Weighted clusters for the spin-1/2 Heisenberg model on a 1/9-depleted simple cubic lattice, J = (1, 1, 1)

Spins 1/2 sit on an infinite simple cubic lattice with 1/9 of its sites removed. Its 3D cell has eight sites (A1, A2, B1 to B6), and B3(1,0,0) is B3 shifted by (1,0,0) cells. Each cell's 21 bonds form three symmetry classes:
class 1, J₁ = 1: A1–B1, A1–B2, A1–B3(1,0,0), A1–B4, A1–B5(1,0,0), A1–B6, A2–B1, A2–B2(0,1,0), A2–B3(1,1,0), A2–B4(0,1,1), A2–B5(1,1,1), A2–B6 (making sheets)
class 2, J₂ = 1: B1–B3, B1–B5(0,1,1), B2–B5, B2–B6(−1,−1,0), B3–B4(0,0,1), B4–B6(−1,0,0) (making hexagons)
class 3, J₃ = 1: B1–B6(−1,0,0), B2–B3, B4–B5 (making dimers)
H = Σ J Sᵢ·Sⱼ counts each bond once, with ħ = 1. Bound the ground-state energy per site, e.

Bounds are rounded outwards (lower ones down, upper ones up). Unless stated otherwise, gaps and percentages come from the printed numbers.

Let c₁, c₂, c₃ be the means of ⟨S·S⟩ over each class. Then e = 1.5 c₁ + 0.75 c₂ + 0.375 c₃. Adding angular momenta shows 2c₁ + 2c₂ + c₃ ≥ −7/4 on a five-arm star (B1, A1, A2, B3, B6(−1,0,0), B5(0,1,1)) and 6c₁ ≥ −2 on a six-arm star (A1, B1, B2, B4, B6, B3(1,0,0), B5(1,0,0)). Multiplying by 0.375 and 0.125 and summing gives e ≥ −0.9063.

Any state bounds e from above. These repeat a unit along the given cell vectors, perhaps with commuting or disjoint gates on top, so that interval arithmetic can evaluate them on the infinite lattice.
optimized unit | repeated by | e ≤
16 unentangled spins | (2,0,0) (0,1,0) (0,0,1) | −0.6562
16 spins with 42 commuting gates exp(−iθSᶻSᶻ), one a bond, in local axes | (2,0,0) (0,1,0) (0,0,1) | −0.7918
one 16-site cluster | (2,0,0) (0,1,0) (0,0,1) | −0.7520
one 16-site cluster joined by four 4-site gates | (2,0,0) (0,1,0) (0,0,1) | −0.7924

For Anderson's cluster bound, spread one cell's total couplings, 12 for c₁, 6 for c₂ and 3 for c₃, over the matching terms in a cluster, to make an operator W. Averaged over its symmetry copies, ⟨W⟩ = 8e in the ground state, so e ≥ λ/8 for its lowest eigenvalue λ. The weights can be tuned, and other terms added with weights that cancel over equivalent places, since neither changes that average. These are six of 48 clusters tried with tuned weights, each the best trade-off of bound and simplicity in its size range, except V, picked as a weaker contrast:
I, B1 with its five neighbours: B1, B6(−1,0,0), A1, A2, B3, B5(0,1,1)
II, B1 with its five neighbours and two further sites: B1, B6(−1,0,0), A1, A2, B6, B3, B5(0,1,1), B1(1,0,0)
III, a class-1 bond with eight of its nine neighbours and one further site: A1, B1, A2, B6, B2, B3, B4, B6(−1,0,0), B3(1,0,0), B5(0,1,1), B1(1,0,0)
IV, a class-1 bond with its nine neighbours and two further sites: A1, B1, A2, B6, B2, B3, B4, B6(−1,0,0), B3(1,0,0), B5(0,1,1), B5(1,0,0), B1(1,0,0), B2(0,1,0)
V, A1 with its six neighbours and six further sites: A1, B1, B2, B4, B6, B3(1,0,0), B5(1,0,0), B3, B5, B1(1,0,0), B2(1,0,0), B4(1,0,0), B6(−1,0,0)
VI, a class-3 bond with its eight neighbours and six further sites: B1, B6(−1,0,0), A1, A2, A1(−1,0,0), A2(−1,0,0), B6, B1(−1,0,0), B3, B4, B2(0,1,0), B5(0,1,1), B2, B5, B3(0,1,0), B4(0,1,1)

The table has certified lower bounds on e, with the number of free weights in brackets. The gap is from a row's best bound to the best trial state's energy, relative to that energy's magnitude, 0.7924.
cluster | sites | bonds by class | equal weights | tuned weights | added pair terms | added four-site terms | gap | seconds
I | 6 | 2+2+1 | −0.9573 | none free | −0.9573 (1) | none free | 21% | <0.1
II | 8 | 4+2+2 | −0.9798 | −0.9449 (2) | −0.9357 (5) | −0.9357 (15) | 18% | 0.2
III | 11 | 7+4+3 | −1.0174 | −0.9139 (11) | −0.9006 (33) | not run | 14% | 2
IV | 13 | 9+5+3 | −0.9788 | −0.8976 (14) | −0.8783 (52) | not run | 11% | 14
V | 13 | 6+6+6 | −0.9595 | none free | −0.9595 (1) | −0.9595 (4) | 21% | 0.6
VI | 16 | 16+6+5 | −0.9598 | −0.9006 (5) | −0.8897 (10) | not run | 12% | 20
On IV, tuned weights close 44% of the gap from −0.9788 and added pair terms 10%. The 11 sites of III beat the 13 of V by 0.0589.

Number the sites of IV from 1 to 13. Each row's terms share its weight evenly.
for | terms | equal weight | mean in a ground state of that W | tuned weight
c₁ | 1–2 | 4/3 | −0.266 | 3.6
c₁ | 1–4 | 4/3 | −0.316 | 1.2
c₁ | 1–5 | 4/3 | −0.286 | 1.1
c₁ | 1–7 | 4/3 | −0.312 | 1.2
c₁ | 1–9 | 4/3 | −0.285 | 1.2
c₁ | 1–11 | 4/3 | −0.359 | 1.2
c₁ | 2–3 | 4/3 | −0.298 | 2.3
c₁ | 3–4 | 4/3 | −0.394 | 0.1
c₁ | 3–13 | 4/3 | −0.451 | 0.1
c₂ | 2–6 | 1.2 | −0.307 | 2.7
c₂ | 2–10 | 1.2 | −0.465 | 2.7
c₂ | 7–8 | 1.2 | −0.478 | 0.3
c₂ | 8–13 | 1.2 | −0.412 | 0.3
c₂ | 9–12 | 1.2 | −0.579 | 0
c₃ | 2–8 | 1 | −0.260 | 2.8
c₃ | 4–12 | 1 | −0.350 | 0
c₃ | 5–6 | 1 | −0.575 | 0.2
Equal weights let c₁ be −0.451 on 3–13 but −0.266 on the equivalent 1–2. Tuning gives these two terms the weights 0.10 and 3.6, and both means become −0.329 in a mixture of the tuned W's lowest states. For total Sᶻ = 1/2, 3/2, 5/2, 7/2, 9/2, W's lowest levels are −7.1820, −7.1820, −6.9383, −6.5391, −5.9124, and no other sector goes below the least of them. With these rounded weights, interval Cholesky factorization proves W ≥ −7.1821, so e ≥ −0.8978. The table's −0.8976 comes from a separate certificate, with the weights tuned to seven decimals.

That optimum still tells apart operators that the lattice makes equivalent. Added terms equalize the sets (a), (b) and (c) in turn, each the best of up to four tried, using seven of the 38 further free weights.
set | added terms | mean just before its turn | weight
(a) | S·S on 2–12 | −0.179 | 0.64
(a) | S·S on 4–8 | −0.272 | −0.08
(a) | S·S on 6–9 | −0.297 | −0.56
(b) | S·S on 2–9 | 0.213 | −1.45
(b) | S·S on 4–7 | 0.239 | 0.51
(b) | S·S on 4–13 | 0.234 | 0.26
(b) | S·S on 5–11 | 0.249 | 0.68
(c) | S·S on 1–13 | −0.204 | 0.6
(c) | S·S on 3–7 | −0.296 | −0.21
(c) | S·S on 3–9 | −0.331 | −0.39
The 17 earlier weights are now 3.55, 1.32, 1.27, 1.27, 1.12, 1.34, 2.25, −0.06, −0.06, 2.79, 2.69, 0.25, 0.27, 0, 2.91, 0.03, 0.06. With this rounding, W ≥ −7.0808, so e ≥ −0.8851, a gain of 0.0127. With unrounded weights, the three steps bring 37%, 26% and 38% of the gain (101% in all, owing to rounding). The table's −0.8783 comes from a separate certificate, with all 52 free weights tuned to seven decimals.

The best lower bound is the table's entry for IV with added pair terms, whose certificate isn't printed. So −0.8783 ≤ e ≤ −0.7924, which is 0.1362 to 0.2221 below the unentangled state's −0.6562. Quantum Monte Carlo on 768 sites at temperature 1/40 gives an uncertified −0.8110 ± 0.0001, 78% of the way from the lower bound to the upper.
uncertified mean | optimum of cluster IV | best trial state | difference × coefficient in e
c₁ | −0.3203 | −0.2966 | 0.0356
c₂ | −0.3549 | −0.2985 | 0.0423
c₃ | −0.3511 | −0.3298 | 0.0080
The last column adds up to 0.0859, which is cluster IV's gap.

Retuning cluster IV, without added terms, at other values of J₃ gives these bounds, beside its uncertified means:
J₃ | e ≥ | c₁ | c₂ | c₃
0.25 | −0.8140 | −0.33 | −0.40 | −0.24
0.5 | −0.8381 | −0.33 | −0.39 | −0.28
0.75 | −0.8660 | −0.33 | −0.38 | −0.32
1.25 | −0.9324 | −0.33 | −0.35 | −0.39
1.5 | −0.9701 | −0.33 | −0.33 | −0.42
2 | −1.0528 | −0.32 | −0.29 | −0.46
Used as a trial state at another J₃, the original ground state has energy e + (0.375 c₃)(J₃ − 1), which can't be below that row's bound. Since e ≤ −0.7924, J₃ = 2 gives c₃ ≥ (−1.0528 + 0.7924)/0.375 ≥ −0.695 and J₃ = 0.25 gives c₃ ≤ (−0.8140 + 0.7924)/(−0.28125) ≤ 0.077.